Blume–Capel model on the centred rectangular lattice, with J₁, J₂, J₃ and D

The infinite centred rectangular lattice consists of the integer points (x, y) with x + y even, with metric R² = x² + 2y². Each site has a spin S = 0 or ±1, and H = Σ J SᵢSⱼ + Σ D Sᵢ², counting each pair once, with couplings labelled by symmetry class.

class | R² | example | pairs per site
1 | 3 | (0,0) to (1,1) | 2
2 | 4 | (0,0) to (2,0) | 1
3 | 8 | (0,0) to (0,2) | 1

Bound the ground-state energy per site, E₀, for (J₁, J₂, J₃, D) = (3, 3, 1, 2), (−4, 3, 1, 4), (8, 1, 7, 8), (4, 3, 1, 4), (6, 3, 2, 8), (−8, −7, 9, 5) and (3, 1, −1, 1).

With spatial averages Q = ⟨S²⟩ and C = ⟨SᵢSⱼ⟩, the energy per site is E = 2J₁C₁ + J₂C₂ + J₃C₃ + DQ. An inequality that holds in every state of a small cluster can be averaged over all the cluster's symmetry images. That makes it a linear constraint on these moments in any configuration, periodic or not. Below, a, b, c, … are the values on a cluster's sites, in order, and brackets give the classes of their pairs. Each step adds a constraint that the last optimum violates, and minimizes E again. The steps were picked from a wider search, with the final certificate known.

For (3, 3, 1, 2), E = 2Q + 6C₁ + 3C₂ + C₃. Term by term, E ≥ −10 at the moments (Q, C₁, C₂, C₃) = (0, −1, −1, −1).
On the pair a (0,0), b (1,1) [in class 1], a² + b² + 2ab ≥ 0 in all 3² states, so L₁ = Q + C₁ ≥ 0. It was −1 at the last optimum; now linear programming gives E ≥ −8 at (1, −1, −1, −1).
On the triangle a (0,0), b (2,0), c (1,1) [ac, bc in class 1; ab in 2], ab + ac + bc ≥ −1 in all 3³ states, so L₂ = 1 + 2C₁ + C₂ ≥ 0. It was −2; now E ≥ −4 at (0, 0, −1, −1).
On (0,0), (1,1), (0,2) [ab, bc in 1; ac in 3], a² + c² + ab + 2ac + bc ≥ 0 in all 3³ states, so L₃ = Q + C₁ + C₃ ≥ 0. It was −1; now E ≥ −3 at (0, 0, −1, 0).
On the sites of L₂, a² + b² + 2ab + ac + bc ≥ 0 in all 3³ states, so L₄ = Q + C₁ + C₂ ≥ 0. It was −1; now E ≥ −2 at (1/2, −1/2, 0, 0).
The certificate is E + 2 = 2L₂ + L₃ + L₄, in which no term is negative. From above, a search of periodic cells suggests S = −1 where x − y ≡ 0 mod 4; otherwise S = +1 (2-site cell). Per cell SᵢSⱼ sums to 0 over 4, −2 over 2 and −2 over 2 pairs, and the moments are (1, 0, −1, −1), so E₀ = −2.
Relative to the ordering energy (a uniformly random configuration’s energy minus this one’s), 4/3 + 2 = 10/3, the gap went 240%, 180%, 60%, 30%, 0, and dropping one constraint reopens it to 60% (L₂), 30% (L₃) or 30% (L₄). The simpler choice of S = 0 everywhere has moments (0, 0, 0, 0), so the certificate's nonzero term is L₂ = 1, and it lies 2·1 = 2 above the lower bound.

For (−4, 3, 1, 4), E = 4Q − 8C₁ + 3C₂ + C₃. With L₁ to L₄, E ≥ −12 at (0, 1, −1, −1).
On the sites of L₁, the integer N = a−b has ⟨N⟩ = 0 and ⟨N²⟩ = 2Q − 2C₁, so N(N−1) ≥ 0 gives L₅ = Q − C₁ ≥ 0. It was −1; now E ≥ −8 at (1, 1, −1, −1).
On the sites of L₂, ab − ac − bc ≥ −1 in all 3³ states, so L₆ = 1 − 2C₁ + C₂ ≥ 0. It was −2; now E ≥ −3 at (1/4, 1/4, −1/2, −1/2).
On (0,0), (0,2) [in class 3], a² + b² + 2ab ≥ 0 in all 3² states, so L₇ = Q + C₃ ≥ 0. It was −1/4; now E ≥ −11/4 at (1/4, 1/4, −1/2, −1/4).
On (0,0), (2,0) [in class 2], a² + b² + 2ab ≥ 0 in all 3² states, so L₈ = Q + C₂ ≥ 0. It was −1/4; now E ≥ −8/3 at (1/3, 1/3, −1/3, −1/3).
On the sites of L₂, a² + b² + 2ab − ac − bc ≥ 0 in all 3³ states, so L₉ = Q − C₁ + C₂ ≥ 0. It was −1/3; now E ≥ −5/2 at (1/2, 1/2, 0, −1/2).
On the rhombus a (1,−1), b (0,0), c (2,0), d (1,1), add these lines, whose means follow the arrows:
  2(b² + c²) + a² + d² → 6Q
  −3(ab + ac + bd + cd) → −12C₁
  4bc → 4C₂
  2ad → 2C₃
Over 3⁴ states the least sum is 0, so L₁₀ = 3Q − 6C₁ + 2C₂ + C₃ ≥ 0. It was −2; now E ≥ −2/5 at (3/5, 2/5, −1/5, 1).
On the sites of L₇, (a−b)(a−b−1) ≥ 0 gives L₁₁ = Q − C₃ ≥ 0. It was −2/5; now E ≥ −1/3 at (2/3, 1/3, −1/3, 2/3).
The certificate is E + 1/3 = (1/3)L₆ + (1/3)L₉ + (7/6)L₁₀ + (1/6)L₁₁. Take S = −1 where x ≡ 0, 1 mod 6; S = +1 for 3, 4; otherwise S = 0 (6-site cell). Per cell SᵢSⱼ sums to 4 over 12, −2 over 6 and 4 over 6 pairs, which matches the optimum, so E₀ = −1/3.
Relative to the ordering energy, 8/3 + 1/3 = 3, the gap went 389%, 256%, 89%, 81%, 78%, 72%, 2.2%, 0, and dropping one constraint reopens it to 5.6% (L₆), 2.2% (L₉), 72% (L₁₀) or 2.2% (L₁₁). For general couplings the multipliers are (J₂ − 2J₁ − 2J₃ − 2D)/3 on L₆, (4J₁ + 4J₂ + J₃ + D)/3 on L₉, (J₃ + D − 2J₁ − 2J₂)/6 on L₁₀ and (D − 2J₁ − 2J₂ − 5J₃)/6 on L₁₁. Varying J₃ alone, the proof holds for 0 ≤ J₃ ≤ 6/5. Below 0 the structure is beaten by S = +1 everywhere, with moments (1, 1, 1, 1). Above 6/5 it is beaten by S = −1 where x − y ≡ 0 mod 4; otherwise S = +1 (2-site cell), with moments (1, 0, −1, −1).

For (8, 1, 7, 8), E = 8Q + 16C₁ + C₂ + 7C₃. With L₁ to L₁₁, E ≥ −7 at (1, −1, 1, 0).
On the sites of L₃, a² + 2b² + c² + 3ab + 2ac + 3bc ≥ 0 in all 3³ states, so L₁₂ = 2Q + 3C₁ + C₃ ≥ 0. It was −1; now E ≥ −7/2 at (1, −1/2, 0, −1/2).
On the sites of L₃, ab + ac + bc ≥ −1 in all 3³ states, so L₁₃ = 1 + 2C₁ + C₃ ≥ 0. It was −1/2; now E ≥ −8/3 at (2/3, −1/3, −1/3, −1/3).
On the sites of L₁₀, add:
  2(a² + d²) + b² + c² → 6Q
  3(ab + ac + bd + cd) → 12C₁
  2bc → 2C₂
  4ad → 4C₃
Over 3⁴ states the least sum is 0, so L₁₄ = 3Q + 6C₁ + C₂ + 2C₃ ≥ 0. It was −1; now E ≥ −5/3 at (2/3, −1/3, 2/3, −1/3).
The certificate is E + 5/3 = (5/3)L₃ + (5/3)L₁₂ + (5/3)L₁₃ + L₁₄. Take S = −1 where y ≡ 0 mod 3; S = +1 for 1; otherwise S = 0 (3-site cell). Per cell SᵢSⱼ sums to −2 over 6, 2 over 3 and −1 over 3 pairs, which matches the optimum, so E₀ = −5/3.
Relative to the ordering energy, 16/3 + 5/3 = 7, the gap went 76%, 26%, 14%, 0, and dropping one constraint reopens it to 4.8% (L₃), 4.8% (L₁₂), 12% (L₁₃) or 14% (L₁₄). As Q = 2/3 + (1/3)L₃ + (1/3)L₁₂ − (2/3)L₁₃, any configuration within ε of E₀ has 2/3 − (2/5)ε ≤ Q ≤ 2/3 + (1/5)ε.

For (4, 3, 1, 4), E = 4Q + 8C₁ + 3C₂ + C₃. With L₁ to L₁₄, E ≥ −10/9 at (5/9, −4/9, −1/9, 5/9).
On the sites of L₂, a² + b² + 2c² + 2ab + 3ac + 3bc ≥ 0 in all 3³ states, so L₁₅ = 2Q + 3C₁ + C₂ ≥ 0. It was −1/3; now E ≥ −5/6 at (2/3, −1/3, −1/3, 1/6).
On the sites of L₁₀, add:
  2(b² + c²) + a² + d² → 6Q
  3(ab + ac + bd + cd) → 12C₁
  4bc → 4C₂
  2ad → 2C₃
Over 3⁴ states the least sum is 0, so L₁₆ = 3Q + 6C₁ + 2C₂ + C₃ ≥ 0. It was −1/2; now E ≥ −1/3 at (2/3, −1/3, −1/3, 2/3).
The certificate is E + 1/3 = (1/3)L₂ + (1/3)L₄ + (1/3)L₁₅ + L₁₆. Take S = −1 where x ≡ 0 mod 3; S = +1 for 1; otherwise S = 0 (3-site cell). Per cell SᵢSⱼ sums to −2 over 6, −1 over 3 and 2 over 3 pairs, which matches the optimum, so E₀ = −1/3.
Relative to the ordering energy, 8/3 + 1/3 = 3, the gap went 26%, 17%, 0, and dropping one constraint reopens it to 5.6% (L₂), 2.2% (L₄) or 17% (L₁₆). Dropping just L₁₅ costs nothing. For general couplings the multipliers are (2J₁ + J₂ − 2J₃ − 2D)/3 on L₂, (4J₂ + J₃ + D − 4J₁)/3 on L₄, (2J₁ − 2J₂ − 5J₃ + D)/3 on L₁₅ and J₃ on L₁₆. Varying J₃ alone, the proof holds for 0 ≤ J₃ ≤ 6/5. Below 0 the structure is beaten by S = −1 where x ≡ 0 mod 2; otherwise S = +1 (2-site cell), with moments (1, −1, 1, 1). Above 6/5 it is beaten by S = −1 where x − y ≡ 0 mod 4; otherwise S = +1 (2-site cell), with moments (1, 0, −1, −1).

For (6, 3, 2, 8), E = 8Q + 12C₁ + 3C₂ + 2C₃. With L₁ to L₁₆, E ≥ 0 at (0, 0, 0, 0).
The certificate is E = L₄ + (4/3)L₁₁ + (5/3)L₁₄ + (1/3)L₁₅. Take S = 0 everywhere. Per cell SᵢSⱼ sums to 0 over 2, 0 over 1 and 0 over 1 pairs, which matches the optimum, so E₀ = 0.
As C₂ = L₄ − (2/3)L₁₁ − (1/3)L₁₄ + (1/3)L₁₅, any configuration within ε of E₀ has −(1/2)ε ≤ C₂ ≤ ε.

For (−8, −7, 9, 5), E = 5Q − 16C₁ − 7C₂ + 9C₃. With L₁ to L₁₆, E ≥ −65/3 at (1, 2/3, 1, −1).
On the sites of L₃, (2b−a−c)(2b−a−c−1) ≥ 0 gives L₁₇ = 3Q − 4C₁ + C₃ ≥ 0. It was −2/3; now E ≥ −19 at (1, 1/2, 1, −1).
On the sites of L₃, −ab + ac − bc ≥ −1 in all 3³ states, so L₁₈ = 1 − 2C₁ + C₃ ≥ 0. It was −1; now E ≥ −13 at (1/2, 1/4, 1, −1/2).
On the sites of L₈, (a−b)(a−b−1) ≥ 0 gives L₁₉ = Q − C₂ ≥ 0. It was −1/2; now E ≥ −11 at (1, 0, 1, −1).
The certificate is E + 11 = L₇ + 8L₁₈ + 4L₁₉ + 3(1 − C₂). Take S = −1 where y ≡ 0, 1 mod 4; otherwise S = +1 (4-site cell). Per cell SᵢSⱼ sums to 0 over 8, 4 over 4 and −4 over 4 pairs, which matches the optimum, so E₀ = −11.
Relative to the ordering energy, 10/3 + 11 = 43/3, the gap went 74%, 56%, 14%, 0, and dropping one constraint reopens it to 56% (L₁₈) or 14% (L₁₉). Dropping just L₇ costs nothing. The simpler choice of S = +1 everywhere has moments (1, 1, 1, 1), so the certificate's nonzero term is L₇ = 2, and it lies 2 above the lower bound.

For (3, 1, −1, 1), E = Q + 6C₁ + C₂ − C₃. With L₁ to L₁₉, E ≥ −5 at (1, −1, 1, 1).
The certificate is E + 5 = L₁ + L₂ + 3(1 + C₁) + (1 − C₃). Take S = −1 where x ≡ 0 mod 2; otherwise S = +1 (2-site cell). Per cell SᵢSⱼ sums to −4 over 4, 2 over 2 and 2 over 2 pairs, which matches the optimum, so E₀ = −5.
For general couplings the multipliers are D on L₁, J₂ on L₂, 2J₁ − 2J₂ − D on (1 + C₁) and −J₃ on (1 − C₃). Varying J₃ alone, the proof holds for J₃ ≤ 0.

The searches whose results were kept took 0.3 s.